Second-order bounds on the dipole moment μ_z of H₂BF

H₂BF is planar (yz), with B–F in that order along the twofold axis z. It has B–H = 1.21 Å, B–F = 1.32 Å and ∠HBF = 118°. Ĥ is the Coulomb Hamiltonian of 10 electrons (6 more are frozen) in 9 orbitals: 4a₁² 1b₂² 1b₁² 5a₁² 2b₂² of Hartree–Fock (RHF) in cc-pVDZ, and the 4 virtual combinations closest to the STO-3G space. Its rounded integrals define a finite-basis problem, not the continuum one. Energies are in Eh, with totals counted from E(RHF) = −125.325 Eh. The Fock levels are 4a₁ −0.793 (72% on F), 1b₂ −0.703 (80% on F), 1b₁ −0.672 (91% on F), 5a₁ −0.624 (43% on H), 2b₂ −0.482 (53% on H), 2b₁ 0.218 (92% on B), 6a₁ 0.574 (54% on B), 7a₁ 0.634 (71% on B) and 3b₂ 0.706 (54% on B). Percentages are uncertified weights of orbitals on sets of like atoms and, below, of vectors in excitations i → a of the RHF determinant (only the largest are listed).

ψ is the lowest of 1408 ¹A₁ states (in C₂v), and A is the dipole moment μ_z, Σqz over all charges q, about the centre of nuclear charge (in D). Operators are projected on these states. Enclose ⟨A⟩ in ψ with a width quadratic in the error of the trial states φ: configuration interaction with at most a given number of unpaired electrons, the seniority. A sharp floor under the second level may be used. Bounds are rounded outwards. Widths are taken from the printed bounds; other table entries, intermediate steps and diagnostics use unrounded values.

As exceptions, shares of the width and ratios quoted in the text come from the printed numbers. The bound s on the sine of φ's angle to ψ is rounded up.

The one-electron matrix of A has the rounded eigenvalues −3.62, −3.08, −3.06, 1.13, 2.87, 3.2, 5.55, 6.21, 6.29, and the frozen electrons add −4.95. Filling the unrounded ones from either end with 5 pairs gives A₋ = −16.5 ≤ A ≤ A₊ = 43.4. The second ¹A₁ level (86% 1b₁ → 2b₁), rounded down, is β = 0.441. A verified Cholesky factorization of Ĥ − β plus a rank-one term proves that only ψ lies below it (this step needs the whole matrix, and is not timed below). Let E and a be the means in φ, r = (Ĥ − E)φ, σ = ‖r‖ and f = (A − a)φ. By Temple and Eckart, the sine of φ's angle to ψ is at most s = σ/√(σ² + (β − E)²).

For x ⊥ φ, subtracting [Ĥ, |x⟩⟨φ| − |φ⟩⟨x|] from A leaves ⟨A⟩ unchanged since ψ is an eigenstate (the hypervirial theorem). In φ, the mean becomes a′ = a − 2⟨r, x⟩ and the spread ρ = ‖f − Kx‖, where K is Ĥ − E projected off φ. Splitting ψ along and across φ then puts ⟨A⟩ between a′ ∓ 2sρ + s²(A∓ − a′ ∓ 2σ‖x‖), and solving Kx ≈ f removes the term linear in s.

Seniority 4 has E = −0.0528 and σ = 0.04442, so s = 0.04442/√(0.04442² + 0.4938²) < 0.0897. It has a = −0.683, ‖f‖ = 4.360 and ⟨r, f⟩ = 0.00686. On f, K has mean 0.88685 and root mean square 0.90957, so the best multiple is x = (0.88685/0.90957²) f = 1.07 f, with ρ = 4.360×√(1 − (0.88685/0.90957)²) ≈ 0.968. With x minimizing ρ among m vectors f, Kf, …:
m | ms | ρ | ‖x‖ | a′ | 2sρ | lower | upper
0 | – | 4.36 | 0 | −0.683 | 0.781 | −1.6 | 0.5
1 | 4 | 0.968 | 4.67 | −0.697 | 0.174 | −1.01 | −0.16
2 | 8 | 0.664 | 4.85 | −0.688 | 0.119 | −0.94 | −0.21
4 | 12 | 0.368 | 5.07 | −0.684 | 0.0659 | −0.89 | −0.26
8 | 17 | 0.0897 | 5.25 | −0.685 | 0.0161 | −0.84 | −0.31
16 | 25 | 0.00133 | 5.28 | −0.685 | 0.000238 | −0.82 | −0.32
32 | 40 | 5.34×10⁻⁷ | 5.28 | −0.685 | 9.56×10⁻⁸ | −0.82 | −0.32

At m = 8 the bounds are −0.685 − 0.0161 − 0.00803×(15.81 + 0.47) and −0.685 + 0.0161 + 0.00803×(44.09 + 0.47). The two terms in ρ are then 6.1% of the width, against 74% at m = 0. The last x is 36% 1b₁ → 2b₁, 26% 2b₂ → 3b₂ and 14% 5a₁ → 7a₁, and its largest contributions to a′ − a are −0.0033 (4a₁ 1b₁ 5a₁ → 2b₁ 6a₁ 7a₁), 0.0032 (1b₁ 5a₁ 2b₂ → 2b₁ 6a₁ 3b₂) and −0.0022 (1b₂ 1b₁ 5a₁ → 2b₁ 7a₁ 3b₂).

Diagonalization gives −0.683, from which these errors are counted. Each row uses the first m within 15% of its best width, and the last column divides its width by 0.278, the distance from RHF's −0.961 to the uncertified true −0.683 (A₋ or A₊ marks a bound no better than that):
φ | dimension | σ | s | error of a | of the last a′ | width at m = 0 | m used | lower | upper | relative width
RHF | 1 | 0.306 | 0.571 | −0.28 | −0.021 | 31 | 2 | −9 | 16 | 90
seniority 0 | 126 | 0.256 | 0.488 | −0.26 | −0.032 | 24 | 2 | −6 | 12 | 65
seniority 2 | 476 | 0.234 | 0.450 | −0.18 | −0.030 | 22 | 2 | −6 | 10 | 58
seniority 4 | 1036 | 0.0444 | 0.0897 | 0.00065 | −0.0015 | 2.1 | 8 | −0.84 | −0.31 | 1.9
seniority 6 | 1366 | 0.0171 | 0.0347 | −0.0013 | −0.00017 | 0.68 | 8 | −0.707 | −0.625 | 0.29

From seniority 0 to seniority 6, s falls 14-fold, the plain width 35-fold and the corrected one 220-fold. The RHF value, −0.9605, is first excluded by seniority 4, and seniority 6 proves that correlation in this space raises ⟨A⟩ by 0.253 to 0.336 D. ⟨A⟩ is negative, as seniority 4 is the first to prove. Of the uncertified shift, 0.278, changes of occupation (chiefly 5a₁ −0.020, 2b₂ −0.018, 2b₁ +0.016, 6a₁ +0.021 and 3b₂ +0.017) supply 0.134. The other 0.144 is off-diagonal, A_pq times the density matrix, with its largest terms from 1b₁–2b₁ (2×1.42×0.0546 ≈ 0.16) and 1b₂–2b₂ (2×2.62×(−0.00512) ≈ −0.027).

Changing B–F from 1.32 Å, with new orbitals, seniority 6 gives:
B–F | RHF | range | s | m | ρ | a′ | lower | upper
1.10 Å | 0.29 | [−15, 38.9] | 0.023 | 8 | 0.036 | 0.475 | 0.465 | 0.498
1.50 Å | −1.94 | [−17.7, 47.2] | 0.043 | 8 | 0.089 | −1.56 | −1.60 | −1.46
1.80 Å | −3.51 | [−19.5, 53.9] | 0.062 | 8 | 0.12 | −2.82 | −2.91 | −2.59
2.10 Å | −5 | [−21.1, 60.9] | 0.069 | 8 | 0.11 | −3.77 | −3.87 | −3.44

So ⟨A⟩ falls at each step from 1.10 Å to 2.10 Å, and it has opposite signs at 1.10 Å and 1.32 Å.